Partition function of an Ising spin glass on a Möbius ladder of 7 rungs

Spins σ = ±1 on sites a to n have H = −ΣJσσ′ over 21 bonds.
J = 1: ab, bc, bi, cd, cj, dk, ef, el, gh, gn, hi, ij, lm
J = −1: ah, an, de, fg, fm, jk, kl, mn
Bound ln Z at kT = 1.

Bounds are rounded outwards (lower ones down, upper ones up), and the gaps between them come from the printed numbers.

As a trial state, keep only the tree an, bc, cj, de, dk, ef, fg, gh, gn, hi, ij, kl, lm. Correlations multiply along it, with t = tanh(1) = 0.7616, so the other bonds' J⟨σσ⟩ are: ab via nghijc, −t⁷; ah via ng, t³; bi via cj, t³; cd via jihgfe, t⁷; el via dk, t³; fm via edkl, −t⁵; jk via ihgfed, −t⁷; mn via lkdefg, t⁷. Gibbs–Bogoliubov adds (3t³ − t⁵)/T to 14 ln 2 + 13 ln cosh(1), so ln Z ≥ 16.412. Retuning the tree's correlations gives 16.887, with hi moving most, to 0.31.

If a random tree contains each bond with probability ρ, then H is the mean of tree models with couplings J/ρ, and convexity bounds ln Z from above. With the two trees
ab, an, bc, bi, de, dk, ef, fm, gh, hi, jk, kl, mn
ab, ah, cd, cj, de, dk, el, fg, gn, hi, ij, lm, mn
equally likely, ln Z ≤ 14 ln 2 + 5 ln cosh(1) + 8 ln cosh(2) ≤ 22.473. Over all 35,301 spanning trees, ρ is the effective resistance: 71/123 on ah, bi, cj, dk, el, fm, gn; 551/861 on ab, an, bc, cd, de, ef, fg, gh, hi, ij, jk, kl, lm, mn. That gives 22.203.

Any n sites can hold Σρ ≤ n − 1, and within that limit the best ρ evens out |J|/ρ. The densest part is the whole graph, with Σ|J| = 21 for 13 tree bonds. So ln Z ≤ 14 ln 2 + 13 ln cosh(21/13) ≤ 22.198, whatever the signs.

Splitting Z by the relative signs of some spins merges them into one, which feels the sum of their fields. Each line bounds one branch's ln Z with its own best ρ, after any constant ΣJσσ′/T among the merged spins.
a = i: field 2b + j − n; 13 ln 2 + ln cosh(2) + 10 ln cosh(8/5) + ln cosh(1) ≤ 20.2378
a = −i: field −2h − j − n; 13 ln 2 + ln cosh(2) + 10 ln cosh(8/5) + ln cosh(1) ≤ 20.2378
a = i = c: field 3b + d + 2j − n; 12 ln 2 + ln cosh(3) + ln cosh(2) + 8 ln cosh(13/8) + ln cosh(1) ≤ 20.1451
a = i = −c: field b − d − n; 12 ln 2 + 8 ln cosh(3/2) + 3 ln cosh(1) ≤ 16.4627
a = −i = c: field b + d − 2h − n; 12 ln 2 + ln cosh(2) + 8 ln cosh(13/8) + 2 ln cosh(1) ≤ 18.2695
a = −i = −c: field −b − d − 2h − 2j − n; 12 ln 2 + 2 ln cosh(2) + 8 ln cosh(7/4) + ln cosh(1) ≤ 20.0944
a = i = c = k: field 3b + 2d + j − l − n; 11 ln 2 + ln cosh(3) + ln cosh(2) + 6 ln cosh(5/3) + 2 ln cosh(1) ≤ 18.178
a = i = c = −k: field 3b + 3j + l − n; 11 ln 2 + 2 ln cosh(3) + 6 ln cosh(3/2) + 2 ln cosh(1) ≤ 18.244
a = i = −c = k: field b − j − l − n; 11 ln 2 + 6 ln cosh(3/2) + 4 ln cosh(1) ≤ 14.493
a = i = −c = −k: field b − 2d + j + l − n; 11 ln 2 + ln cosh(2) + 6 ln cosh(5/3) + 3 ln cosh(1) ≤ 16.303
a = −i = c = k: field b + 2d − 2h − j − l − n; 11 ln 2 + 2 ln cosh(2) + 6 ln cosh(11/6) + 2 ln cosh(1) ≤ 18.135
a = −i = c = −k: field b − 2h + j + l − n; 11 ln 2 + ln cosh(2) + 6 ln cosh(5/3) + 3 ln cosh(1) ≤ 16.303
a = −i = −c = k: field −b − 2h − 3j − l − n; 11 ln 2 + ln cosh(3) + ln cosh(2) + 6 ln cosh(5/3) + 2 ln cosh(1) ≤ 18.178
a = −i = −c = −k: field −b − 2d − 2h − j + l − n; 11 ln 2 + 2 ln cosh(2) + 6 ln cosh(11/6) + 2 ln cosh(1) ≤ 18.135
The table sums Z over these branches and those of further splits, giving each its own retuned tree for the lower bound. The spins are picked greedily for the upper bound, in an untimed search. Gaps are relative to ln Z − 14 ln 2, which by enumeration is 8.005.
spins merged | ln Z ≥ | ln Z ≤ | gap | time
ai | 17.203 | 20.931 | 47% | 0.1 s
aic | 17.293 | 20.901 | 45% | 0.2 s
aick | 17.432 | 19.849 | 30% | 0.5 s
aickm | 17.611 | 19.271 | 21% | 0.6 s
aickme | 17.692 | 18.240 | 6.8% | 0.6 s
aickmeg | 17.708 | 17.709 | 0.012% | 0.2 s

Of seven rings of 4 bonds, abih, cdkj, efml and fgnm are frustrated. Enumeration gives the levels −15 (×4), −13 (×46), −11 (×182), −9 (×432), … and ln Z = 17.709. Bethe's choice ρ = 1 gives 18.813, which the bounds already show to be too high. At other temperatures, without branching, ln Z is bounded as follows.
T | tree ≥ | exact | reweighted ≤
4 | 10.11 | 10.35 | 10.74
2 | 11.45 | 12.14 | 13.56
1/2 | 31.42 | 31.59 | 42.72
1/4 | 61.38 | 61.39 | 84.70